Sturmian bounds for LiH₅⁷⁺ as a piece of the simple cubic lattice

Nuclei 1–6, of charges 3, 1, 1, 1, 1, 1, are fixed at (0,0,1), (0,1,0), (0,1,1), (1,0,1), (1,1,1) and (2,1,1), in units of 0.6. An electron in ℝ³, at distances r₁, …, r₆ from them, has H = −½Δ − 3/r₁ − 1/r₂ − … − 1/r₆ in atomic units. We enclose its ground energy E.

Bounds are rounded outwards (lower ones down, upper ones up), and the ratios Mv/v up for E's lower bound and down for its upper one. Gaps and percentages of −E come from the printed bounds.

The point group is C₁, and no two sites are equivalent. The table gives the distances Rᵢⱼ, the potential of the other charges Zⱼ, and ⟨H⟩ (rounded up) in each nucleus's own 1s orbital. Distances, overlaps and matrices are shown rounded, but used unrounded.
site | to 1 | to 2 | to 3 | to 4 | to 5 | to 6 | Σ Zⱼ/Rᵢⱼ | 1s energy
1 | 0 | 0.849 | 0.6 | 0.6 | 0.849 | 1.34 | 6.44 | −10.6
2 | 0.849 | 0 | 0.6 | 1.04 | 0.849 | 1.34 | 8.09 | −5.82
3 | 0.6 | 0.6 | 0 | 0.849 | 0.6 | 1.2 | 10.3 | −6.26
4 | 0.6 | 1.04 | 0.849 | 0 | 0.6 | 0.849 | 9.99 | −6.22
5 | 0.849 | 0.849 | 0.6 | 0.6 | 0 | 0.6 | 9.71 | −6.20
6 | 1.34 | 1.34 | 1.2 | 0.849 | 0.6 | 0 | 6.66 | −5.31
Site 1 gives E ≤ −10.6, and merging all 8 units of charge gives E ≥ −32.

In the inner product of −½Δ + k²/2, k/rᵢ = Σₙ Pᵢₙ/n, where Pᵢₙ projects on the n² Sturmians of shell n about site i (hydrogen orbitals, all with exponent k). So H ≥ −k²/2 exactly when K = Σ ZᵢPᵢₙ/n is at most k (Birman–Schwinger). Past shell N, replacing 1/n by 1/(N+1) raises K and gives a lower bound on E, while replacing it by 0 gives an upper bound. As Σₙ Pᵢₙ = 1, either leaves a finite matrix.

For N = 1, K ≤ 4 + ½Σ ZᵢPᵢ₁, and that sum's nonzero eigenvalues are those of Mᵢⱼ = S(Rᵢⱼ)Zⱼ, with the overlap S(R) = (1+kR)e^(−kR). For a positive v, the top one lies between the least and greatest (Mv)ᵢ/vᵢ (Collatz–Wielandt). At k = 5.6, S(0.6) = 0.151, S(0.849) = 0.050, S(1.04) = 0.020, S(1.2) = 0.0093 and S(1.34) = 0.0046. Here are M and a v:
M | 1 | 2 | 3 | 4 | 5 | 6 | v | Mv/v
1 | 3 | 0.050 | 0.151 | 0.151 | 0.050 | 0.005 | 3 | 3.136
2 | 0.149 | 1 | 0.151 | 0.020 | 0.050 | 0.005 | 1 | 1.674
3 | 0.454 | 0.151 | 1 | 0.050 | 0.151 | 0.009 | 1 | 2.725
4 | 0.454 | 0.020 | 0.050 | 1 | 0.151 | 0.050 | 1 | 2.635
5 | 0.149 | 0.050 | 0.151 | 0.151 | 1 | 0.151 | 1 | 1.952
6 | 0.014 | 0.005 | 0.009 | 0.050 | 0.151 | 1 | 1 | 1.257
So K ≤ 4 + 3.136/2 ≤ 5.6, and E ≥ −15.68.
For the upper bound, K ≥ Σ ZᵢPᵢ₁. At k = 3.5, S(0.6) = 0.380, S(0.849) = 0.204, S(1.04) = 0.122, S(1.2) = 0.078 and S(1.34) = 0.052. Here are M and a v:
M | 1 | 2 | 3 | 4 | 5 | 6 | v | Mv/v
1 | 3 | 0.204 | 0.380 | 0.380 | 0.204 | 0.052 | 6 | 3.524
2 | 0.611 | 1 | 0.380 | 0.122 | 0.204 | 0.052 | 2 | 3.815
3 | 1.139 | 0.380 | 1 | 0.204 | 0.380 | 0.078 | 3 | 4.013
4 | 1.139 | 0.122 | 0.204 | 1 | 0.380 | 0.204 | 3 | 3.883
5 | 0.611 | 0.204 | 0.380 | 0.380 | 1 | 0.380 | 2 | 4.365
6 | 0.156 | 0.052 | 0.078 | 0.204 | 0.380 | 1 | 1 | 3.644
So K reaches 3.524 ≥ 3.5, and E ≤ −6.125.

More shells, with k tuned, give these bounds in interval arithmetic.
N | functions | tail 8/(N+1) | lower | upper | gap/(−E) | time
1 | 6 | 4 | −15.4 | −6.4 | 80% | 30 ms
2 | 30 | 8/3 | −12.3 | −9.1 | 29% | 20 ms
3 | 84 | 2 | −11.6 | −10.4 | 11% | 30 ms
4 | 180 | 8/5 | −11.39 | −10.91 | 4.3% | 60 ms
6 | 546 | 8/7 | −11.29 | −11.13 | 1.4% | 0.2 s
8 | 1224 | 8/9 | −11.256 | −11.186 | 0.63% | 1.3 s
9 | 1710 | 4/5 | −11.249 | −11.197 | 0.46% | 2.6 s
From N = 6 to 9 the gap falls like N^−2.8. The upper bound passes site 1's −10.6 by N = 4. An uncertified Ritz calculation in 303 Gaussians gives −11.229.

A cut only misprices the weight beyond it. Here, uncertified, are the N = 9 trial state's weights ⟨Pᵢₙ⟩ in percent, the Gaussians' ⟨1/rᵢ⟩ = −∂E/∂Zᵢ, and the same derivative of the N = 2 lower bound.
site | n=1 | 2 | 3 | 4 | 5 | 6 | n>6 | ⟨1/rᵢ⟩ | at N=2
1 | 72.2 | 22.9 | 4.3 | 0.3 | 0.1 | 0.1 | 0.1 | 2.91 | 3.85
2 | 6.9 | 28.6 | 39.1 | 14.3 | 4.0 | 2.1 | 5.0 | 1.33 | 1.57
3 | 23.6 | 45.8 | 21.6 | 3.5 | 2.0 | 1.0 | 2.5 | 1.86 | 1.98
4 | 20.7 | 44.7 | 25.1 | 3.9 | 2.1 | 0.9 | 2.6 | 1.79 | 1.93
5 | 12.4 | 33.8 | 33.2 | 10.0 | 3.8 | 1.9 | 4.9 | 1.49 | 1.64
6 | 1.0 | 7.2 | 22.7 | 31.2 | 17.8 | 6.5 | 13.6 | 0.873 | 1.38
So ⟨−½Δ⟩ ≈ −11.23 + 3×2.91 + 1.33 + 1.86 + 1.79 + 1.49 + 0.873 ≈ 4.8. Cutting only some sites from 6 shells to 2 drops the lower bound from −11.29 to −11.63 for {6} (3.0% of −E), −11.42 for {2} (1.2%), −11.40 for {5} (0.98%), −11.35 for {3} (0.54%), −11.35 for {4} (0.54%) and −11.30 for {1} (0.089%).

Taking one nucleus away, with the others fixed, releases its repulsion less the rise in E:
removed | N | new E | repulsion lost | net energy released
1 | 8 | [−5.4711, −5.4654] | [19.307, 19.308] | [13.523, 13.583]
2 | 10 | [−9.969, −9.931] | [8.088, 8.089] | [6.770, 6.861]
3 | 8 | [−9.506, −9.434] | [10.345, 10.346] | [8.53, 8.66]
4 | 8 | [−9.568, −9.499] | [9.985, 9.986] | [8.23, 8.36]
5 | 8 | [−9.847, −9.777] | [9.714, 9.715] | [8.24, 8.37]
6 | 8 | [−10.393, −10.346] | [6.659, 6.660] | [5.75, 5.86]
Losing nucleus 1 provably releases most among these.